Density-matrix bounds for triplet ozone (O₃) as O1–O2–O3 bends, (10e, 8o)

The model geometry, chosen for the triplet, is C2v, with these bond lengths in Å: O1–O2, O2–O3 1.27. Angle: O1–O2–O3 131°. From there the angle O1–O2–O3 is set to θ = 105°, 120°, 135°, 150°, 165° and 180°. At each point H is the Coulomb Hamiltonian of 10 electrons in the 8 natural orbitals of a ³B₁ CASSCF/cc-pVDZ solution, with 7 inner orbitals (4 a₁, 1 b₁, 2 b₂) kept full. The orbitals are instead those of ³B₂ at 105°. This finite model is defined by its integrals in double precision, and its lower bounds say nothing about the continuum.

Orbitals at 135° (C2v labels; main atomic weights):
1 (a₁): in-plane π(O–O); O2 2p 49%, O1/O3 2p 43%
2 (b₂): σ(O–O); O1/O3 2p 56%, O2 2p 43%
3 (a₂): nonbonding π; O1/O3 2p 100%
4 (b₂): nonbonding; O1/O3 2p 99%
5 (b₁): π*(O–O); O1/O3 2p 69%, O2 2p 31%
6 (a₁): in-plane π*(O–O); O1/O3 2p 82%, O2 2p 12%
7 (a₁): σ*(O–O); O1/O3 2p 53%, O2 2p 21%
8 (b₂): σ*(O–O); O2 2p 45%, O1/O3 2p 41%

E(θ) is H's lowest triplet eigenvalue, in millihartree (mEh) from −224.219 hartree. The correlation energy will mean its depth below Φ, the high-spin determinant of these orbitals with most weight in that state. How do the lower bounds hold up along this path, and what do they prove about its shape?

Energy bounds are rounded outwards (lower ones down, upper ones up). The gaps and percentages that follow come from the printed numbers.

⟨H⟩ is linear in the one- and two-electron density matrices (the moments), so its minimum under conditions that every state obeys is a lower bound, here certified in interval arithmetic. The minimizing moments are called the optimum. With annihilators a, occupations n = a†a and their total N, ⟨B†B⟩ ≥ 0 for any linear combination B of monomials aa (D), a†a† (Q) or a†a (G). For aaa (T1) or a†aa (T2), the three-electron terms cancel in ⟨B†B + BB†⟩ ≥ 0. With S_z = S = 1, the sum rules are ⟨X(N↑ − 6)⟩ = ⟨X(N↓ − 4)⟩ = ⟨XS₊⟩ = 0 for X = 1 or a†a.

Full CI gives the trial state Ψ, which is numerically exact, so the gaps below are the lower bounds' own slack.
θ | state | natural occupations | weight of Φ | correlation energy | E ≤
105° | ³B₂ | 2.00 2.00 1.97 1.96 1.00 1.00 0.04 0.04 | 0.96 | 77.1 | −187.914
120° | ³B₁ | 1.97 1.96 1.84 1.83 1.15 1.15 0.05 0.04 | 0.80 | 184 | −177.730
135° | ³B₁ | 1.97 1.95 1.90 1.88 1.10 1.09 0.07 0.04 | 0.85 | 175 | −174.878
150° | ³B₁ | 1.97 1.95 1.92 1.91 1.08 1.07 0.08 0.03 | 0.87 | 168 | −156.366
165° | ³B₁ | 1.97 1.95 1.93 1.92 1.06 1.05 0.08 0.03 | 0.88 | 158 | −128.410
180° | ³B₁ | 1.98 1.95 1.94 1.94 1.06 1.05 0.06 0.02 | 0.90 | 131 | −102.833

Lower bounds, with each gap as a share of the correlation energy:
θ | DQ | DQG | DQG+T1 | DQG+T1+T2
105° | −869 (883%) | −193.94 (7.8%) | −190.90 (3.9%) | −188.054 (0.18%)
120° | −1032 (464%) | −196.67 (10%) | −188.35 (5.8%) | −179.175 (0.79%)
135° | −1060 (506%) | −193.21 (10%) | −185.38 (6.0%) | −176.348 (0.84%)
150° | −1072 (545%) | −174.89 (11%) | −167.03 (6.3%) | −157.876 (0.90%)
165° | −1055 (586%) | −147.03 (12%) | −138.91 (6.6%) | −129.870 (0.92%)
180° | −968 (660%) | −119.61 (13%) | −111.22 (6.4%) | −103.999 (0.89%)
mean seconds | 0.7 | 1.3 | 2.7 | 18

Next is the DQG optimum, uncertified. An eigenvalue is the least value of a condition's mean square over B with coefficients of norm 1 (– if above −10⁻⁵). At 120° another triplet is so close that the optimum may resemble a mixture of states.
θ | DQG gap | largest difference from Ψ's occupations | T1 eigenvalue | T2 eigenvalue | gap closed by T1
105° | 6.026 | 0.0070 | −0.0049 | −0.0072 | 50%
120° | 18.94 | 0.077 | −0.017 | −0.024 | 44%
135° | 18.332 | 0.021 | −0.012 | −0.023 | 43%
150° | 18.524 | 0.020 | −0.013 | −0.023 | 42%
165° | 18.62 | 0.023 | −0.012 | −0.023 | 44%
180° | 16.777 | 0.018 | −0.010 | −0.020 | 50%

At 120°, where the DQG gap is largest in mEh, Ψ has the leading weights |22221100⟩ 0.805, |22112200⟩ 0.137, |11221111⟩ 0.0081 (digits are occupations of that point's natural orbitals, in order). The DQG optimum violates T1, for example on orbitals 3 [nonbonding π], 5 [π*(O–O)] and 6 [in-plane π*(O–O)]. For B = a₆↓a₅↓a₃↓ (braces are anticommutators), {B†, B} = n₃↓n₅↓n₆↓ + (1−n₃↓)(1−n₅↓)(1−n₆↓) = 1 − n₃↓ − n₅↓ − n₆↓ + n₃↓n₅↓ + n₃↓n₆↓ + n₅↓n₆↓ has the mean 0.001 in Ψ, but −0.006 in that optimum. Alone, this inequality gives E ≥ −196.57, closing 0.5% of the gap.

That optimum also violates T2, for example on orbitals 3 [nonbonding π], 5 [π*(O–O)] and 7 [σ*(O–O)]. For B = a†₇↓a₅↓a₃↓, {B†, B} = n₃↓n₅↓(1−n₇↓) + (1−n₃↓)(1−n₅↓)n₇↓ = n₇↓ + n₃↓n₅↓ − n₃↓n₇↓ − n₅↓n₇↓ has the mean 0.001 in Ψ, but −0.005 in that optimum. Alone, this inequality gives E ≥ −196.59, closing 0.4% of the gap.

At 135°, Ψ has the leading weights |22221100⟩ 0.853, |22112200⟩ 0.079, |11221111⟩ 0.0080. The DQG optimum violates T1, for example on orbitals 2 [σ(O–O)], 4 [nonbonding], 6 [in-plane π*(O–O)] and 8 [σ*(O–O)]. Take B₁ = a₈↓a₆↓a₄↓ and B₂ = a₈↓a₆↓a₂↓.
rounded mean of | Ψ | DQG
{B₁†, B₁} = n₄↓n₆↓n₈↓ + (1−n₄↓)(1−n₆↓)(1−n₈↓) = 1 − n₄↓ − n₆↓ − n₈↓ + n₄↓n₆↓ + n₄↓n₈↓ + n₆↓n₈↓ | 0.006 | 0.005
{B₂†, B₂} = n₂↓n₆↓n₈↓ + (1−n₂↓)(1−n₆↓)(1−n₈↓) | 0.007 | 0.000
{B₁†, B₂} = [n₆↓n₈↓ − (1−n₆↓)(1−n₈↓)]a†₄↓a₂↓ = −(1 − n₆↓ − n₈↓)a†₄↓a₂↓ | 0.006 | 0.010
In the last column B₂ has a mean square of about zero, which by Cauchy–Schwarz leaves no room for such a cross term. For B = B₁ − B₂, ⟨B†B + BB†⟩ = 0.005 + 0.000 − 2×0.010 = −0.015, against 0.001 in Ψ. Alone, this 2×2 block gives E ≥ −192.81, closing 2.2% of the gap.

That optimum also violates T2, for example on orbitals 3 [nonbonding π], 5 [π*(O–O)] and 7 [σ*(O–O)]. For B = a†₇↓a₅↓a₃↓, {B†, B} = n₃↓n₅↓(1−n₇↓) + (1−n₃↓)(1−n₅↓)n₇↓ = n₇↓ + n₃↓n₅↓ − n₃↓n₇↓ − n₅↓n₇↓ has the mean 0.001 in Ψ, but −0.004 in that optimum. Alone, this inequality gives E ≥ −193.17, closing 0.2% of the gap.

At 180°, Ψ has the leading weights |22221100⟩ 0.904, |21122200⟩ 0.024, |22112200⟩ 0.011. The DQG optimum violates T1, for example on orbitals 1, 2, 4 [σ(O–O)] and 5 [π*(O–O)]. Take B₁ = a₅↓a₄↓a₁↓ and B₂ = a₅↓a₂↓a₁↓.
rounded mean of | Ψ | DQG
{B₁†, B₁} = n₁↓n₄↓n₅↓ + (1−n₁↓)(1−n₄↓)(1−n₅↓) = 1 − n₁↓ − n₄↓ − n₅↓ + n₁↓n₄↓ + n₁↓n₅↓ + n₄↓n₅↓ | 0.0303 | 0.0298
{B₂†, B₂} = n₁↓n₂↓n₅↓ + (1−n₁↓)(1−n₂↓)(1−n₅↓) | 0.0148 | 0.0142
{B₁†, B₂} = [n₁↓n₅↓ − (1−n₁↓)(1−n₅↓)]a†₄↓a₂↓ = −(1 − n₁↓ − n₅↓)a†₄↓a₂↓ | 0.0208 | 0.0239
In the last column the cross term's size exceeds the Cauchy–Schwarz limit √(0.0298×0.0142) = 0.0206. For B = B₁ − B₂, ⟨B†B + BB†⟩ = 0.0298 + 0.0142 − 2×0.0239 = −0.0038, against 0.0035 in Ψ. Alone, this 2×2 block, the better of two tried, gives E ≥ −119.54, closing 0.4% of the gap.

One point's lower bound and another's upper bound enclose E(180°) − E(105°), which the trial energies put at 85.081.
conditions | at least | at most | width over that
DQG | −119.61 − (−187.914) = 68.304 | −102.833 − (−193.94) = 91.107 | 27%
DQG+T1 | −111.22 − (−187.914) = 76.694 | −102.833 − (−190.90) = 88.067 | 13%
DQG+T1+T2 | −103.999 − (−187.914) = 83.915 | −102.833 − (−188.054) = 85.221 | 1.5%
DQG+T1+T2 proves that 105° is the lowest of these points in this orbital space, whereas DQG+T1 cannot rule out 120°. That order need not hold for the real molecule.